The occupation of π₃ in CH₂CHCHS from energy bounds alone

C₃H₄S is the planar all-trans zigzag CH₂–CH–CH–S, numbered 1 to 4 in that order. Its chain bonds lie in the yz plane at ±30° to +y, with the even atoms towards +z, and all its angles are 120°. It has C1–C2 = 1.35, C2–C3 = 1.45, C3–S4 = 1.64 and C–H = 1.09 Å. Ĥ is the Coulomb Hamiltonian of 4 π electrons (34 more are frozen) in 4 orbitals: π₁² π₂² of Hartree–Fock (RHF) in cc-pVDZ, and the 2 virtual π combinations closest to the STO-3G space. Its rounded integrals define a finite-basis problem, not the continuum one. Energies are in mEh, with totals counted from E(RHF) = −513.427 Eh. The Fock levels are π₁ −466 (33% on C2), π₂ −348 (45% on S4), π₃ 116 (38% on C3) and π₄ 322 (46% on C2). Percentages are uncertified weights of orbitals on atoms and, below, of vectors in excitations i → a of the RHF determinant (only the largest are listed).

ψ is the lowest of 20 ¹A′ states (in Cs), and A is the occupation of π₃, the number of electrons in that orbital. Operators are projected on these states. Enclose ⟨A⟩ in ψ from the concavity of the lowest energy of Ĥ + λA, using a sharp floor under the second level and these trial states, found anew at each λ in fixed orbitals: Ritz vectors in the Hartree–Fock determinant's Krylov spaces. Bounds are rounded outwards. Widths are taken from the printed bounds; other table entries, intermediate steps and diagnostics use unrounded values.

As exceptions, the worked example's bounds on ⟨A⟩, its δ, each λ* and ratios quoted in the text come from the printed numbers. The Ritz bound U is rounded up, and Temple's L down.

The RHF value is 0. A's spectrum lies between A₋ = 0 and A₊ = 2. With ψ as a trial state, the lowest ¹A′ level of Ĥ + λA obeys E₀(λ) ≤ E₀(0) + λ⟨A⟩. So ⟨A⟩ is enclosed by a Ritz bound U ≥ E₀(0) and Temple's L = E − σ²/(β − E) ≤ E₀(±λ), where E and σ are a trial state's mean energy and spread. β is the second level (at λ = 0, 31% π₁ → π₃) rounded down, and is proved by an untimed Cholesky factorization after lifting the lowest state. λ is in mEh.

Krylov 4 (4 functions) has U = −47.540. At λ = 50, L = −43.2987 − 10.257²/(295 + 43.2987) ≈ −43.610, so ⟨A⟩ ≥ (−43.610 + 47.540)/50 ≈ 0.078. At λ = −50, L = −53.2106 − 17.933²/(187 + 53.2106) ≈ −54.550, so ⟨A⟩ ≤ (−47.540 + 54.550)/50 ≈ 0.141.
λ | E | σ | β | L | ⟨A⟩
−200 | −91.472 | 59.2 | −15 | −137.363 | ≤ 0.450
−100 | −61.161 | 25.8 | 121 | −64.816 | ≤ 0.173
−50 | −53.211 | 17.9 | 187 | −54.550 | ≤ 0.141
−20 | −49.600 | 14.8 | 223 | −50.403 | ≤ 0.144
−10 | −48.540 | 13.9 | 235 | −49.225 | ≤ 0.169
0 | −47.540 | 13.2 | 246 | −48.131 | –
10 | −46.597 | 12.5 | 257 | −47.109 | ≥ 0.043
20 | −45.705 | 11.8 | 267 | −46.153 | ≥ 0.069
50 | −43.299 | 10.3 | 295 | −43.610 | ≥ 0.078
100 | −40.002 | 8.48 | 332 | −40.196 | ≥ 0.073
200 | −35.192 | 6.65 | 379 | −35.299 | ≥ 0.061

Summed over excited states, the uncertified curvature −E₀″(0) is χ = 2×0.113²/294 (31% π₁ → π₃) + 2×0.144²/313 (87% π₂ → π₃) + 2×0.227²/572 (39% π₁ → π₄) + 2×0.219²/694 (35% π₁² → π₃²) + … ≈ 0.000632. If the uncertainty δ = U − L(0) = 0.591 and χ stayed constant, ±λ would give a width of 2δ/λ + χλ, which is least, 0.055, at λ* = √(1.182/0.000632) ≈ 43. Of the actual 0.063, rounding aside, about 53% comes from curvature, 29% from the errors of L and the rest from the error of U. Upper bounds E cannot replace L: doing so at λ = ±5 would claim [0.0957, 0.0985], and miss the true 0.1010.

For each trial space, trying round λ in a range set by λ*, the excitation gap and A's spread, and with the width in units of 0.101, the distance from RHF's 0 to the uncertified true 0.101:
trial | dimension | ms each | δ | λ* | best λ tried | lower | upper | width
RHF | 1 | <0.1 | 130 | 640 | 1000, −100 | A₋ | A₊ | 20
Krylov 2 | 2 | 0.1 | 14 | 210 | 500, −100 | 0.02 | 0.49 | 4.7
Krylov 4 | 4 | 0.2 | 0.59 | 43 | ±50 | 0.078 | 0.141 | 0.62
Krylov 6 | 6 | 0.3 | 0.019 | 7.8 | ±10 | 0.096 | 0.107 | 0.11
Krylov 8 | 8 | 0.4 | 0.00010 | 0.56 | ±0.5 | 0.10067 | 0.10141 | 0.0073

From Krylov 4 to Krylov 8, δ shrinks 5900-fold and the width 85-fold. The largest changes of occupation from RHF are π₁ −0.058, π₂ −0.095, π₃ +0.101 and π₄ +0.051 (uncertified).

Varying C3–S4, with new orbitals, Krylov 8 gives:
C3–S4 | RHF value | β − U | δ | λ | lower | upper
1.40 Å | 0 | 355 | 2.5×10⁻⁵ | ±0.5 | 0.07229 | 0.07258
1.64 Å | 0 | 294 | 0.00010 | ±0.5 | 0.10067 | 0.10141
1.80 Å | 0 | 254 | 0.00027 | ±1 | 0.1203 | 0.1218
2.00 Å | 0 | 192 | 0.00089 | ±1 | 0.1197 | 0.1226

So ⟨A⟩ rises at each step up to 1.80 Å.